Replacing the long-range repulsion in the dication of pentalene by a short-range lower bound

The neutral parent is C₈H₆, with the SMILES C1=CC2=CC=CC2=C1. Its eight carbons, numbered in that order, have one π orbital each, and the nine bonds are 1–2–…–8, 1–8 and 3–7. The Hamiltonian is H = −t Σ hᵢⱼ + U Σ nᵢ↑nᵢ↓ + Σ Vᵢⱼ(nᵢ − 1)(nⱼ − 1), where hᵢⱼ = Σσ (c†ᵢσ cⱼσ + h.c.) hops along a bond. Here t = 2.4 eV and U = 8 eV. The geometry is idealized as flat, with bonds of 1.4 Å and regular rings. The last sum has each pair of atoms once. At r Å apart, Vᵢⱼ is the screened form U/(2√(1 + 0.6117r²)) rounded to 0.01 eV, which at the shortest distances gives 2.70 eV at 1.40 Å, 1.97 eV at 2.265 Å and 1.73 eV at 2.66 Å.

E₀ is the lowest energy of this finite Pariser–Parr–Pople model with six π electrons. How much of the repulsion can a short-range model keep, while staying below it as an operator?

Bounds are rounded outwards (lower ones down, upper ones up), and the uniform repulsion W is rounded down. Errors come from the printed numbers.

Up to one-body terms the repulsion is ½Σᵢⱼ Vᵢⱼnᵢnⱼ, with Vᵢᵢ = U. Its rows for inequivalent atoms are:
atom 1: 8.00, 2.70, 1.97, 1.32, 1.14, 1.32, 1.97, 2.70
atom 2: 2.70, 8.00, 2.70, 1.73, 1.32, 1.37, 1.97, 1.97
atom 3: 1.97, 2.70, 8.00, 2.70, 1.97, 1.97, 2.70, 1.97

Put xᵢ = nᵢ − ρᵢ, with ρ = (0.65, 0.76, 0.83, 0.76, 0.65, 0.76, 0.83, 0.76) rounded from the symmetry-averaged density of H's numerical ground state, so that Σxᵢ = 0; all eigenvalues below are on such neutral vectors. If V − W is positive semidefinite on them, dropping ½x·(V − W)x can only lower the energy. This is Onsager's argument, and it leaves the repulsion W and a one-body potential. The simpler model's ground state, tried in the full H, also gives an upper bound. A uniform on-site W can be as large as V's least eigenvalue, 4.678 eV, whose charge pattern is (0.00, 0.26, −0.61, 0.26, 0.00, −0.26, 0.61, −0.26). With W = 4.67 eV, the dropped term's mean in H's numerical ground state is spread over V's eigenvectors as follows.

eigenvalue v | ⟨x²⟩ along it | ½(v − 4.67)⟨x²⟩
4.678 | 0.5424 | 0.002
4.768 | 0.5693 | 0.028
4.913 | 0.5433 | 0.066
5.670 | 0.3637 | 0.182
5.987 | 0.3751 | 0.247
7.012 | 0.1937 | 0.227
8.817 | 0.1988 | 0.412

A small semidefinite program then chooses, for each of two ranges, a W that is positive semidefinite on neutral vectors and makes that mean nearly least, and V − W ⪰ 0 is checked exactly after rounding. The table has one entry of each symmetry class where some W isn't 0.

atom or pair | V | W on-site | W up to one bond
1 | 8.00 | 4.16 | 6.22
2 | 8.00 | 5.30 | 5.66
3 | 8.00 | 4.31 | 5.28
1–2 | 2.70 | 0 | 0.77
2–3 | 2.70 | 0 | 0.34
3–7 | 2.70 | 0 | 0.42

Each interacting model's energy is certified by Cholesky factorization in every spin sector, in about 2.3 s. The best determinant found, which breaks spin symmetry with |n↑ − n↓| up to 0.43, gives −14.998 eV, which is 1.384 eV above the last row's upper bound. Errors are measured from that bound, as shares of this correlation energy.

W | largest eigenvalue of V − W | dropped term's mean in H's state | Σ⟨nᵢ↑nᵢ↓⟩ in the simpler model | E₀ ≥ | E₀ ≤ | lower bound's error
none (Hartree) | 8.82 | 7.670 | 1.13 | −25.329 | −14.805 | 646%
uniform on-site | 4.15 | 1.164 | 0.71 | −17.623 | −16.290 | 90%
on-site | 4.17 | 1.030 | 0.70 | −17.489 | −16.290 | 80%
up to one bond | 1.83 | 0.330 | 0.67 | −16.726 | −16.368 | 25%
all of V | 0.00 | 0.000 | 0.66 | −16.383 | −16.382 | –

Cutting V off in the fluctuations x, while keeping the one-body potential, isn't safe. Taking U alone or U and the bonds' Vᵢⱼ as W leaves least eigenvalues of −3.32 and −3.71 eV in V − W, and gives energies of about −13.160 and −16.090 eV, both above E₀.